Casimir bounds for spins 1/2 on a 14-site fragment of the kagome lattice

All 14 sites have spin s = 1/2. H = Σ J Sᵢ·Sⱼ over 19 bonds:
J = 1 on 1–2, 1–4, 2–4, 3–6, 4–7, 4–8, 5–9, 6–7, 6–10, 7–8, 7–10, 8–9, 8–11, 9–11, 10–12, 11–13, 12–13, 12–14, 13–14
Bound E₀, the lowest of its 16,384 energies, by splitting H into solvable pieces.

Bounds are rounded outwards (lower ones down, upper ones up). Gaps, the slack and its shares come from the printed numbers.

If H is a sum of pieces, E₀ is at least the sum of their lowest eigenvalues. S(A) sums the spins on the sites A, so S(A)² = Σ s(s+1) + 2Σ Sᵢ·Sⱼ. Two such spins of sizes a and b, coupled to c (written a ⊗ b → c), have S(A)·S(B) = [c(c+1) − a(a+1) − b(b+1)]/2. Images are under the 4 symmetries generated by (1 2) and (3 5)(6 9)(7 8)(10 11)(12 13).

Minimizing each bond, E₀ ≥ −19×(1/2)×(1/2 + 1) = −14.25. That would need S₄·S(1,2,7,8) = −4×0.75 = −3, below its minimum −1.5.

A star is a site with some of its neighbours. A linear program shares the couplings among stars:
  0.5 S₄·S(1,2,7,8) ≥ −0.5×(1/2)×(2 + 1) = −0.75
  S₆·S(3,7,10) ≥ −(1/2)×(3/2 + 1) = −1.25; likewise S₉·S(5,8,11)
  0.5 S₇·S(4,8,10) ≥ −0.5×(1/2)×(3/2 + 1) = −0.625; likewise S₈·S(4,7,11)
  0.5 S₁₂·S(10,13,14) ≥ −0.5×(1/2)×(3/2 + 1) = −0.625; likewise S₁₃·S(11,12,14)
  0.5 S₁·S(2,4) ≥ −0.5×(1/2)×(1 + 1) = −0.5; likewise S₂·S(1,4)
  0.5 S₁₀·S(7,12) ≥ −0.5×(1/2)×(1 + 1) = −0.5; likewise S₁₁·S(8,13)
  0.5 S₁₄·S(12,13) ≥ −0.5×(1/2)×(1 + 1) = −0.5
Pairs in several pieces get their full J: 2×0.5 = 1 on 1–2, 1–4, 4–7, 7–8, 7–10, 10–12, 12–13, 12–14 (and pairs equivalent by symmetry). So E₀ ≥ −0.75 − 2×1.25 − 2×0.625 − 2×0.625 − 2×0.5 − 2×0.5 − 0.5 = −8.25. No weights do better: ⟨Sᵢ·Sⱼ⟩ = −0.5 on 1–2, 1–4, 2–4, 7–8, 7–10, 8–11, 10–12, 11–13, 12–14, 13–14; −0.75 on 3–6, 5–9; −0.25 on 4–7, 4–8, 6–7, 6–10, 8–9, 9–11, 12–13 obeys all such inequalities at this energy. But it makes S(1,2,4)² = 2.25 + 2×(−3×0.5) = −0.75, below its minimum 0.75.

Adding triangles:
  S₆·S(3,7,10) ≥ −(1/2)×(3/2 + 1) = −1.25; likewise S₉·S(5,8,11)
  0.5 S(1,2,4)² ≥ 0.5×(1/2)×(3/2) = 0.375
  0.5 S(4,7,8)² ≥ 0.5×(1/2)×(3/2) = 0.375
  S₁₀·S(7,12) ≥ −(1/2)×(1 + 1) = −1; likewise S₁₁·S(8,13)
  0.5 S(12,13,14)² ≥ 0.5×(1/2)×(3/2) = 0.375
Subtract the squares' s(s+1) terms, 4.5×0.75 = 3.375. So E₀ ≥ −2×1.25 + 0.375 + 0.375 − 2×1 + 0.375 − 3.375 = −6.75.

Any state's mean energy bounds E₀ from above. A collinear state with 4, 5, 6, 11, 12 down frustrates 1–2, 7–8, 7–10, 8–9, 13–14 and gives −14×0.25 + 5×0.25 = −2.25. In a coupled state Sᵢ acts as gᵢS(A) (projection theorem), with g = 1 at first. Joining A to B adds the energy K times the product S(A)·S(B), where K = Σ J gᵢgⱼ over the bonds between them:
  Align S(4,14) to 1: g = 1/2.
  Align S(7,12) to 1: g = 1/2.
  Align S(8,13) to 1: g = 1/2.
  S₃ with S₆, 1/2 ⊗ 1/2 → 0: product (0 − 0.75 − 0.75)/2 = −0.75, K = 1, energy −0.75.
  S(8,13) with S₁₁, 1 ⊗ 1/2 → 1/2: product (0.75 − 2 − 0.75)/2 = −1, K = 2×1×(1/2) = 1, energy −1; g scales by (2 − 1)/0.75 = 4/3 and −1/3.
  S₅ with S₉, 1/2 ⊗ 1/2 → 0: product (0 − 0.75 − 0.75)/2 = −0.75, K = 1, energy −0.75.
  S(7,12) with S₁₀, 1 ⊗ 1/2 → 1/2: product (0.75 − 2 − 0.75)/2 = −1, K = 2×1×(1/2) = 1, energy −1; g scales by (2 − 1)/0.75 = 4/3 and −1/3.
  S₁ with S₂, 1/2 ⊗ 1/2 → 0: product (0 − 0.75 − 0.75)/2 = −0.75, K = 1, energy −0.75.
  S(4,14) with S(8,11,13), 1 ⊗ 1/2 → 1/2: product (0.75 − 2 − 0.75)/2 = −1, K = 2×1×(1/2)×(2/3) = 2/3, energy −2/3; g scales by (2 − 1)/0.75 = 4/3 and −1/3.
  S(4,8,11,13,14) with S(7,10,12), 1/2 ⊗ 1/2 → 0: product (0 − 0.75 − 0.75)/2 = −0.75, K = 2×1×(2/3)×(2/3) + 2×1×(−2/9)×(2/3) = 16/27, energy −4/9.
So E₀ ≤ −3×0.75 − 2×1 − 2/3 − 4/9 = −193/36, with S = 0.

method | certified E₀ | relative gap to −5.7408
19 bonds | ≥ −14.2500 | 148%
+ 60 stars | ≥ −8.2500 | 44%
+ 5 triangles | ≥ −6.7500 | 18%
+ mixtures of S(A)², S(B)², S(A)·S(B) on pairs, ≤ 6 connected sites, stars or bicliques (0.2 s) | ≥ −6.2024 | 8.0%
SDP, ⟨O†O⟩ ≥ 0 for O linear in the spins (44 moments, <0.1 s) | ≥ −8.6251 | 50%
SDP, O quadratic (1211 moments, 2 s) | ≥ −5.7906 | 0.87%
collinear | ≤ −2.2500 | 61%
coupled | ≤ −5.3611 | 6.6%
diagonalization (blocks ≤ 1001, 0.7 s) | −5.7409 to −5.7408 | 0

Uncertified ⟨Sᵢ·Sⱼ⟩, averaged over images, in the ground state (coupled state in brackets): −0.750 (−0.750) on 1–2, 0.000 (0.000) on 1–4, −0.700 (−0.750) on 3–6, −0.419 (−0.333) on 4–7, −0.132 (0.000) on 6–7, −0.061 (0.000) on 6–10, 0.127 (0.111) on 7–8, −0.390 (−0.500) on 7–10, −0.513 (−0.500) on 10–12, 0.054 (0.111) on 12–13, −0.371 (−0.333) on 12–14. The last split's slack, −5.7408 + 6.75 = 1.0092, divides among its pieces by how far their means in that state (from unrounded correlations) exceed their minima:
piece | mean | minimum | share with images
S₆·S(3,7,10) | −0.893 | −1.25 | 71%
S₁₀·S(7,12) | −0.902 | −1 | 19%
0.5 S(12,13,14)² | 0.437 | 0.375 | 6%
0.5 S(4,7,8)² | 0.413 | 0.375 | 4%
0.5 S(1,2,4)² | 0.375 | 0.375 | 0%

Diagonalization finds S = 0 for the ground state. It puts other total spins, led by 1, above −5.4787, so at least 0.2621 higher.